Several small T2′ blocks in place of one large one

Example 1: AlC at 2.40 Å (quartet), in 6-31G

AlC, with its nuclei 2.40 Å apart along z. We keep 7 electrons in 16 localized ROHF/6-31G orbitals of the quartet, and freeze 12 core electrons. Filled in Hartree–Fock: 1 = s(Al), 2 = σ(Al–C). Half filled: 3 = σ′(Al–C), 4 = px(C), 5 = py(C). Empty: 6 = px(Al), 7 = py(Al), 8 = σ*(Al–C). Outer (empty, and beyond the valence shells): 9–12 = s, px, py, pz on Al; 13–16 = s, px, py, pz on C.

H is the Hamiltonian in these orbitals, defined by its integrals rounded to doubles, and E₀ is its lowest quartet energy, in this finite basis and not the continuum. Energies are in millihartree, measured from the Hartree–Fock energy, rounded to −279.59646 hartree. Hartree–Fock means the solution that our iterations reach, which need not be the lowest. Bounds are proved, rounding errors included, and other numbers are only computed. The bounds are rounded outwards, and the windows between them come from the printed numbers. A solve can stop short of its optimum, usually by under 0.1 millihartree, so two solves of the same program can differ slightly.

A lower bound L comes from a semidefinite program that writes H − L as a sum of squares, plus terms that vanish at this electron number and spin. The P, Q and G conditions supply the squares O†O in which O is a sum of terms a_p a_q (P), of terms a†_p a†_q (Q), or of terms a†_p a_q and a constant (G). The T2′ condition supplies (C + u)†(C + u) + (C + v)(C + v)†, whose three-body parts cancel. Here C is a sum of cubic terms a†_p a_q a_r, and u and v are sums of single annihilators. We take the state with S_z = S, and use the terms of T2′ that change S_z by ½. The dual program minimizes the energy over one- and two-electron density matrices that give the vanishing terms a zero mean and no allowed square a negative one. No real state need have these relaxed density matrices. A square's mean is a quadratic form in its coefficients, so each condition says that this form's matrix has no negative eigenvalue. To write it, we normal-order the terms with respect to Hartree–Fock, and count distinct products of spin-orbital operators as orthonormal.

An upper bound comes from a trial state, for which we try two or more choices of orbitals and starting point, suggested by a rough solve with T2′, and keep the most promising. Apart from the bound, we compute the state's second-order perturbation correction, from a random sample of its terms if there are too many to sum.

A selected-CI trial state of about 94,000 determinants in localized orbitals gives E₀ ≤ −89.9, and second-order perturbation theory would lower its energy by less than 0.01. P, Q and G give E₀ ≥ −108.3, so the window between the bounds is 18.4 wide.

The whole T2′ matrix has rows for 16³ = 4096 index triples pqr. It gives E₀ ≥ −91.1, a window of 1.2. Diagonalizing a matrix costs the cube of its size, so it can be cheaper to impose positivity on several smaller blocks of it, which may overlap. Each C then holds the triples of one block, with u and v ranging over all orbitals. We count the cost as the sum of the cubes of the blocks' sizes, relative to 4096³. Some blocks are built from these groups of orbitals. A group's change in occupation is the sum of |occupation − Hartree–Fock occupation| over its orbitals.
group | orbitals | change in occupation in the trial state
s(Al) | 1 | 0.118
σ(Al–C) | 2, 8 | 0.099
σ′(Al–C) | 3 | 0.012
half-filled(C) | 4, 5 | 0.070
empty(Al) | 6, 7 | 0.139
outer(Al) | 9–12 | 0.016
outer(C) | 13–16 | 0.025

We first compare some ways to form the blocks. For each block we give its number of triples, and its lowest eigenvalue at the relaxed density matrices of P, Q and G. Eigenvalues are in thousandths. A negative eigenvalue is a violation, and any above −0.05 is shown as 0. In a pattern such as o†oe, the letters say whether p, q and r are occupied (o) or empty (e) in Hartree–Fock, with q and r in either order, and ∗ is any orbital.

(a) One block for each group, holding the triples with p in that group.
s(Al): 256, −4.3; σ(Al–C): 512, −9.8; σ′(Al–C): 256, −0.1; half-filled(C): 512, −4.2; empty(Al): 512, −2.2; outer(Al): 1024, −0.5; outer(C): 1024, −0.5.
The cost is 0.038, and E₀ ≥ −106.5, a window of 16.6.

(b) One block for each group, holding the triples with p and at least one of q and r in that group.
s(Al): 31, 0; σ(Al–C): 120, −1.5; σ′(Al–C): 31, 0; half-filled(C): 120, 0; empty(Al): 120, −1.5; outer(Al): 448, 0; outer(C): 448, −0.1.
The cost is 0.0027, and E₀ ≥ −108.2, a window of 18.3.

(c) One block for each group, holding the triples with both q and r in that group.
s(Al): 16, 0; σ(Al–C): 64, 0; σ′(Al–C): 16, 0; half-filled(C): 64, 0; empty(Al): 64, 0; outer(Al): 256, 0; outer(C): 256, 0.
The cost is 5.0×10⁻⁴, and E₀ ≥ −108.3, a window of 18.4.

(d) One block for each group, holding the triples with one of q and r in that group and the other occupied.
s(Al): 144, −0.1; σ(Al–C): 304, −12.7; σ′(Al–C): 144, −1.2; half-filled(C): 256, −3.5; empty(Al): 320, −1.4; outer(Al): 640, −0.1; outer(C): 640, −0.6.
The cost is 0.0088, and E₀ ≥ −106.8, a window of 16.9.

(e) One block for each pattern of occupied and empty orbitals.
o†oo: 125, −1.8; o†oe: 550, −3.8; o†ee: 605, −1.1; e†oo: 275, −3.0; e†oe: 1210, −1.8; e†ee: 1331, −1.2.
The cost is 0.066, and E₀ ≥ −107.4, a window of 17.5.

(f) One block for occupied p and one for empty p.
o†∗∗: 1280, −29.5; e†∗∗: 2816, −7.0.
The cost is 0.36, and E₀ ≥ −98.7, a window of 8.8.

Of those with at least four blocks and a cost under 0.2, (a) is the best, so we start from it and merge blocks. Each round tries several pairs, and keeps the merger that gains most. The tables give the merged block's lowest and fifth-lowest eigenvalues, at the relaxed density matrices before the merger. A round's candidates are the mergers that keep the cost under 0.8. If there are more than ten, we find the five lowest eigenvalues for each, and try the seven with the lowest sum and three others at random. We stop once we have 96% of the whole matrix's gain, or when a round has fewer than two candidates.

Round 1, with the blocks B1 = s(Al), B2 = σ(Al–C), B3 = σ′(Al–C), B4 = half-filled(C), B5 = empty(Al), B6 = outer(Al) and B7 = outer(C). We try 10 of the 21 candidates.
merger | triples | lowest eigenvalue | fifth
B1+B2 | 768 | −11.6 | −4.9
B1+B3 | 512 | −6.8 | −1.0
B1+B4 | 768 | −9.2 | −3.1
B1+B5 | 768 | −9.0 | −3.8
B2+B3 | 768 | −6.2 | −3.6
B2+B4 | 1024 | −7.0 | −3.6
B2+B7 | 1536 | −2.4 | −2.0
B4+B5 | 1024 | −8.3 | −3.7
B5+B6 | 1536 | −1.1 | −0.5
B5+B7 | 1536 | −1.3 | −0.4
Gains (here and below, from the unrounded bounds), largest first: B1+B2 2.1, B2+B7 2.0, B2+B4 1.7, B2+B3 1.6, B1+B4 1.1, B1+B5 1.0, B4+B5 0.59, B1+B3 0.52, B5+B7 0.22, B5+B6 0.17.
With B1+B2 the cost is 0.042, and E₀ ≥ −104.4, a window of 14.5.

Round 2, with the blocks B1 = s(Al) + σ(Al–C), B2 = σ′(Al–C), B3 = half-filled(C), B4 = empty(Al), B5 = outer(Al) and B6 = outer(C). We try 10 of the 15 candidates.
merger | triples | lowest eigenvalue | fifth
B1+B2 | 1024 | −5.1 | −3.7
B1+B3 | 1280 | −11.4 | −5.9
B1+B4 | 1280 | −9.3 | −4.3
B1+B5 | 1792 | −2.2 | −1.5
B1+B6 | 1792 | −3.0 | −2.0
B2+B3 | 768 | −2.0 | −0.8
B3+B4 | 1024 | −6.2 | −2.9
B3+B6 | 1536 | −1.6 | −0.5
B4+B6 | 1536 | −0.6 | −0.4
B5+B6 | 2048 | −0.4 | −0.2
Gains, largest first: B1+B3 2.7, B1+B6 2.5, B1+B4 2.4, B1+B2 1.9, B1+B5 1.4, B3+B4 0.35, B3+B6 0.34, B4+B6 0.18, B5+B6 0.13, B2+B3 0.04.
With B1+B3 the cost is 0.064, and E₀ ≥ −101.7, a window of 11.8.

Round 3, with the blocks B1 = s(Al) + σ(Al–C) + half-filled(C), B2 = σ′(Al–C), B3 = empty(Al), B4 = outer(Al) and B5 = outer(C).
merger | triples | lowest eigenvalue | fifth
B1+B2 | 1536 | −5.5 | −4.5
B1+B3 | 1792 | −6.2 | −3.8
B1+B4 | 2304 | −2.2 | −1.4
B1+B5 | 2304 | −2.1 | −1.8
B2+B3 | 768 | −0.5 | 0
B2+B4 | 1280 | −0.6 | −0.1
B2+B5 | 1280 | −0.3 | −0.1
B3+B4 | 1536 | −0.6 | −0.4
B3+B5 | 1536 | −0.4 | −0.2
B4+B5 | 2048 | −0.3 | −0.2
Gains, largest first: B1+B5 3.1, B1+B2 2.7, B1+B3 2.3, B1+B4 1.5, B4+B5 0.09, B2+B5 0.08, B3+B4 0.08, B3+B5 0.05, B2+B4 0.02, B2+B3 0.00.
With B1+B5 the cost is 0.20, and E₀ ≥ −98.6, a window of 8.7.

Round 4, with the blocks B1 = s(Al) + σ(Al–C) + half-filled(C) + outer(C), B2 = σ′(Al–C), B3 = empty(Al) and B4 = outer(Al).
merger | triples | lowest eigenvalue | fifth
B1+B2 | 2560 | −4.8 | −3.3
B1+B3 | 2816 | −4.3 | −2.9
B1+B4 | 3328 | −1.7 | −1.1
B2+B3 | 768 | 0 | 0
B2+B4 | 1280 | −0.4 | 0
B3+B4 | 1536 | −0.5 | −0.2
Gains, largest first: B1+B2 3.2, B1+B3 3.1, B1+B4 1.8, B3+B4 0.02, B2+B3 0.00, B2+B4 0.00.
With B1+B2 the cost is 0.26, and E₀ ≥ −95.4, a window of 5.5.

Round 5, with the blocks B1 = s(Al) + σ(Al–C) + σ′(Al–C) + half-filled(C) + outer(C), B2 = empty(Al) and B3 = outer(Al).
merger | triples | lowest eigenvalue | fifth
B1+B2 | 3072 | −2.8 | −1.5
B1+B3 | 3584 | −1.8 | −1.1
B2+B3 | 1536 | −0.5 | −0.2
Gains, largest first: B1+B2 2.7, B1+B3 1.8, B2+B3 0.04.
With B1+B2 the cost is 0.44, and E₀ ≥ −92.7, a window of 2.8.

Leaving aside the mergers that we didn't keep, the choices that nothing as cheap beats are, in order of cost, (c), (b), (d), (a), round 1, round 2, round 3, round 4, round 5 and the whole matrix, whose cost is 1.

Example 2: AlN at 3.05 Å (triplet), in 3-21G

The definitions and methods carry over from above, with every symbol now referring to this example.

AlN, with its nuclei 3.05 Å apart along z. We keep 8 electrons in 16 localized ROHF/3-21G orbitals of the triplet, and freeze 12 core electrons. Filled in Hartree–Fock: 1 = s(Al), 2 = πx(Al–N), 3 = s(N). Half filled: 4 = pz(N), 5 = py(N). Empty: 6 = py(Al), 7 = pz(Al), 8 = πx*(Al–N). Outer (empty, and beyond the valence shells): 9–12 = s, px, py, pz on Al; 13–16 = s, px, py, pz on N.

H is the Hamiltonian in these orbitals, defined by its integrals rounded to doubles, and E₀ is its lowest triplet energy, in this finite basis and not the continuum. Energies are in millihartree, measured from the Hartree–Fock energy, rounded to −294.53210 hartree.

A selected-CI trial state of about 100,000 determinants in localized orbitals gives E₀ ≤ −195.5, and second-order perturbation theory would lower its energy by less than 0.01. P, Q and G give E₀ ≥ −223.7, so the window between the bounds is 28.2 wide.

The whole T2′ matrix has rows for 16³ = 4096 index triples pqr. It gives E₀ ≥ −198.3, a window of 2.8. Some blocks are built from these groups of orbitals.
group | orbitals | change in occupation in the trial state
s(Al) | 1 | 0.099
πx(Al–N) | 2, 8 | 1.270
s(N) | 3 | 0.017
half-filled(N) | 4, 5 | 0.466
empty(Al) | 6, 7 | 0.584
outer s | 9, 13 | 0.016
outer p | 10–12, 14–16 | 0.035

(a) One block for each group, holding the triples with q or r in that group.
s(Al): 496, −18.3; πx(Al–N): 960, −25.2; s(N): 496, −4.3; half-filled(N): 960, −20.2; empty(Al): 960, −23.1; outer s: 960, −1.6; outer p: 2496, −1.4.
The cost is 0.28, and E₀ ≥ −211.4, a window of 15.9.

(b) One block for each group, holding the triples with any index in that group.
s(Al): 721, −42.7; πx(Al–N): 1352, −27.0; s(N): 721, −7.0; half-filled(N): 1352, −22.7; empty(Al): 1352, −27.6; outer s: 1352, −1.7; outer p: 3096, −2.7.
The cost is 0.59, and E₀ ≥ −206.1, a window of 10.6.

(c) One block for each group, holding the triples with p and at least one of q and r in that group.
s(Al): 31, −13.2; πx(Al–N): 120, −5.9; s(N): 31, −0.4; half-filled(N): 120, −4.9; empty(Al): 120, 0; outer s: 120, 0; outer p: 936, −0.2.
The cost is 0.012, and E₀ ≥ −222.9, a window of 27.4.

(d) One block for each group, holding the triples with one of q and r in that group and the other occupied.
s(Al): 144, −5.5; πx(Al–N): 304, −19.1; s(N): 144, −0.7; half-filled(N): 256, −7.9; empty(Al): 320, −16.2; outer s: 320, −1.2; outer p: 960, −0.5.
The cost is 0.015, and E₀ ≥ −220.3, a window of 24.8.

(e) One block for occupied p and one for empty p.
o†∗∗: 1280, −40.4; e†∗∗: 2816, −15.2.
The cost is 0.36, and E₀ ≥ −208.8, a window of 13.3.

Of those with at least four blocks and a cost under 0.2, (d) is the best, so we start from it and merge blocks.

Round 1, with the blocks B1 = s(Al), B2 = πx(Al–N), B3 = s(N), B4 = half-filled(N), B5 = empty(Al), B6 = outer s and B7 = outer p. We try 10 of the 21 candidates.
merger | triples | lowest eigenvalue | fifth
B1+B3 | 256 | −1.4 | −0.1
B1+B4 | 336 | −12.5 | −0.6
B1+B5 | 464 | −12.1 | −5.5
B2+B4 | 496 | −4.8 | −1.8
B2+B5 | 624 | −11.5 | −6.6
B2+B7 | 1264 | −5.2 | −3.1
B3+B5 | 464 | −4.2 | −2.4
B4+B5 | 576 | −23.2 | −11.1
B5+B6 | 640 | −2.5 | −1.0
B5+B7 | 1280 | −3.9 | −1.2
Gains (here and below, from the unrounded bounds), largest first: B4+B5 2.7, B1+B5 1.4, B2+B7 1.4, B2+B5 1.3, B3+B5 0.96, B5+B7 0.70, B1+B4 0.57, B5+B6 0.44, B2+B4 0.42, B1+B3 0.19.
With B4+B5 the cost is 0.017, and E₀ ≥ −217.6, a window of 22.1.

Round 2, with the blocks B1 = s(Al), B2 = πx(Al–N), B3 = s(N), B4 = half-filled(N) + empty(Al), B5 = outer s and B6 = outer p. We try 10 of the 15 candidates.
merger | triples | lowest eigenvalue | fifth
B1+B2 | 416 | −4.1 | −1.4
B1+B4 | 656 | −7.7 | −2.5
B2+B3 | 416 | −1.7 | −0.9
B2+B4 | 816 | −6.3 | −4.5
B2+B6 | 1264 | −5.2 | −2.5
B3+B4 | 656 | −3.0 | −1.6
B3+B5 | 464 | −0.9 | −0.5
B4+B5 | 896 | −2.6 | −1.6
B4+B6 | 1536 | −3.9 | −2.9
B5+B6 | 1280 | −1.0 | −0.6
Gains, largest first: B4+B6 3.0, B3+B4 2.7, B2+B4 1.9, B4+B5 1.6, B1+B4 1.3, B2+B6 1.3, B2+B3 1.0, B1+B2 0.41, B5+B6 0.29, B3+B5 0.27.
With B4+B6 the cost is 0.054, and E₀ ≥ −214.5, a window of 19.0.

Round 3, with the blocks B1 = s(Al), B2 = πx(Al–N), B3 = s(N), B4 = half-filled(N) + empty(Al) + outer p and B5 = outer s.
merger | triples | lowest eigenvalue | fifth
B1+B2 | 416 | −4.9 | −1.6
B1+B3 | 256 | −0.7 | 0
B1+B4 | 1616 | −6.3 | −1.9
B1+B5 | 464 | −0.3 | 0
B2+B3 | 416 | −1.6 | −0.8
B2+B4 | 1776 | −9.4 | −5.8
B2+B5 | 624 | −1.6 | −1.1
B3+B4 | 1616 | −1.8 | −1.0
B3+B5 | 464 | −0.6 | −0.4
B4+B5 | 1856 | −3.0 | −1.3
Gains, largest first: B2+B4 3.9, B3+B4 2.6, B4+B5 2.5, B1+B4 1.4, B2+B3 1.0, B2+B5 0.48, B1+B2 0.39, B3+B5 0.17, B1+B3 0.16, B1+B5 0.02.
With B2+B4 the cost is 0.082, and E₀ ≥ −210.6, a window of 15.1.

Round 4, with the blocks B1 = s(Al), B2 = πx(Al–N) + half-filled(N) + empty(Al) + outer p, B3 = s(N) and B4 = outer s.
merger | triples | lowest eigenvalue | fifth
B1+B2 | 1824 | −5.7 | −1.5
B1+B3 | 256 | −0.4 | 0
B1+B4 | 464 | −0.3 | 0
B2+B3 | 1824 | −1.5 | −0.8
B2+B4 | 2096 | −2.9 | −1.5
B3+B4 | 464 | −0.7 | −0.3
Gains, largest first: B2+B4 3.5, B2+B3 3.1, B1+B2 2.0, B3+B4 0.23, B1+B3 0.10, B1+B4 0.01.
With B2+B4 the cost is 0.13, and E₀ ≥ −207.2, a window of 11.7.

Round 5, with the blocks B1 = s(Al), B2 = πx(Al–N) + half-filled(N) + empty(Al) + outer s + outer p and B3 = s(N).
merger | triples | lowest eigenvalue | fifth
B1+B2 | 2144 | −5.4 | −1.1
B1+B3 | 256 | −0.2 | 0
B2+B3 | 2144 | −1.0 | −0.5
Gains, largest first: B2+B3 2.3, B1+B2 1.8, B1+B3 0.04.
With B2+B3 the cost is 0.14, and E₀ ≥ −204.9, a window of 9.4.

Leaving aside the mergers that we didn't keep, the choices that nothing as cheap beats are, in order of cost, (c), (d), round 1, round 2, round 3, round 4, round 5 and the whole matrix, whose cost is 1.

Example 3: OF at 1.45 Å (doublet), in 6-31G

The definitions and methods carry over from above, with every symbol now referring to this example.

OF, with its nuclei 1.45 Å apart along z. We keep 13 electrons in 16 localized ROHF/6-31G orbitals of the doublet, and freeze 4 core electrons. Filled in Hartree–Fock: 1 = s(O), 2 = px(O), 3 = σ(O–F), 4 = s(F), 5 = py(F), 6 = px(F). Half filled: 7 = py(O). Empty: 8 = σ*(O–F). Outer (empty, and beyond the valence shells): 9–12 = s, px, py, pz on O; 13–16 = s, px, py, pz on F.

H is the Hamiltonian in these orbitals, defined by its integrals rounded to doubles, and E₀ is its lowest doublet energy, in this finite basis and not the continuum. Energies are in millihartree, measured from the Hartree–Fock energy, rounded to −174.07827 hartree.

A selected-CI trial state of about 2 million determinants in localized orbitals gives E₀ ≤ −248.5, and second-order perturbation theory would lower its energy by less than 0.01. P, Q and G give E₀ ≥ −300.4, so the window between the bounds is 51.9 wide.

The whole T2′ matrix has rows for 16³ = 4096 index triples pqr. It gives E₀ ≥ −251.1, a window of 2.6. Some blocks are built from these groups of orbitals.
group | orbitals | change in occupation in the trial state
filled(O) | 1, 2 | 0.041
σ(O–F) | 3, 8 | 0.207
filled(F) | 4–6 | 0.087
py(O) | 7 | 0.034
outer(heavy atoms) | 9–16 | 0.082

(a) One block for each group, holding the triples with p in that group.
filled(O): 512, −3.3; σ(O–F): 512, −7.5; filled(F): 768, −4.7; py(O): 256, −1.4; outer(heavy atoms): 2048, −4.3.
The cost is 0.14, and E₀ ≥ −290.8, a window of 42.3.

(b) One block for each group, holding the triples with q or r in that group.
filled(O): 960, −9.3; σ(O–F): 960, −18.3; filled(F): 1392, −10.8; py(O): 496, −8.1; outer(heavy atoms): 3072, −9.0.
The cost is 0.49, and E₀ ≥ −270.5, a window of 22.0.

(c) One block for each group, holding the triples with any index in that group.
filled(O): 1352, −10.6; σ(O–F): 1352, −19.1; filled(F): 1899, −15.1; py(O): 721, −9.5; outer(heavy atoms): 3584, −9.4.
The cost is 0.85, and E₀ ≥ −262.7, a window of 14.2.

(d) One block for each group, holding the triples with at least two indices in that group.
filled(O): 176, −0.5; σ(O–F): 176, −0.3; filled(F): 378, −1.4; py(O): 46, 0; outer(heavy atoms): 2048, −3.4.
The cost is 0.13, and E₀ ≥ −295.1, a window of 46.6.

(e) One block for each group, holding the triples with p and at least one of q and r in that group.
filled(O): 120, 0; σ(O–F): 120, 0; filled(F): 261, −0.3; py(O): 31, 0; outer(heavy atoms): 1536, −2.4.
The cost is 0.053, and E₀ ≥ −297.6, a window of 49.1.

(f) One block for occupied p and one for empty p.
o†∗∗: 1792, −21.1; e†∗∗: 2304, −7.0.
The cost is 0.26, and E₀ ≥ −268.3, a window of 19.8.

Of those with at least four blocks and a cost under 0.2, (a) is the best, so we start from it and merge blocks.

Round 1, with the blocks B1 = filled(O), B2 = σ(O–F), B3 = filled(F), B4 = py(O) and B5 = outer(heavy atoms).
merger | triples | lowest eigenvalue | fifth
B1+B2 | 1024 | −4.3 | −2.4
B1+B3 | 1280 | −4.4 | −2.0
B1+B4 | 768 | −4.3 | −1.3
B1+B5 | 2560 | −4.1 | −3.1
B2+B3 | 1280 | −5.8 | −3.1
B2+B4 | 768 | −1.8 | −0.7
B2+B5 | 2560 | −4.3 | −3.0
B3+B4 | 1024 | −1.7 | −1.1
B3+B5 | 2816 | −3.3 | −2.9
B4+B5 | 2304 | −2.9 | −1.7
Gains (here and below, from the unrounded bounds), largest first: B2+B5 18.0, B3+B5 9.5, B1+B5 8.2, B2+B3 5.2, B1+B2 2.9, B4+B5 2.7, B1+B4 1.8, B1+B3 1.5, B3+B4 0.42, B2+B4 0.40.
With B2+B5 the cost is 0.25, and E₀ ≥ −272.7, a window of 24.2.

Round 2, with the blocks B1 = filled(O), B2 = σ(O–F) + outer(heavy atoms), B3 = filled(F) and B4 = py(O).
merger | triples | lowest eigenvalue | fifth
B1+B2 | 3072 | −4.4 | −3.4
B1+B3 | 1280 | −3.3 | −0.6
B1+B4 | 768 | −2.9 | −0.7
B2+B3 | 3328 | −4.1 | −3.0
B2+B4 | 2816 | −2.7 | −1.6
B3+B4 | 1024 | −0.8 | −0.3
Gains, largest first: B2+B3 11.9, B1+B2 8.6, B2+B4 3.8, B1+B4 0.93, B1+B3 0.79, B3+B4 0.16.
With B2+B3 the cost is 0.54, and E₀ ≥ −260.8, a window of 12.3.

Round 3, with the blocks B1 = filled(O), B2 = σ(O–F) + filled(F) + outer(heavy atoms) and B3 = py(O).
merger | triples | lowest eigenvalue | fifth
B1+B3 | 768 | −2.0 | 0
B2+B3 | 3584 | −1.9 | −1.4
Gains, largest first: B2+B3 3.9, B1+B3 0.63.
With B2+B3 the cost is 0.67, and E₀ ≥ −256.9, a window of 8.4.

Leaving aside the mergers that we didn't keep, the choices that nothing as cheap beats are, in order of cost, (e), (d), (a), round 1, (f), round 2, round 3 and the whole matrix, whose cost is 1.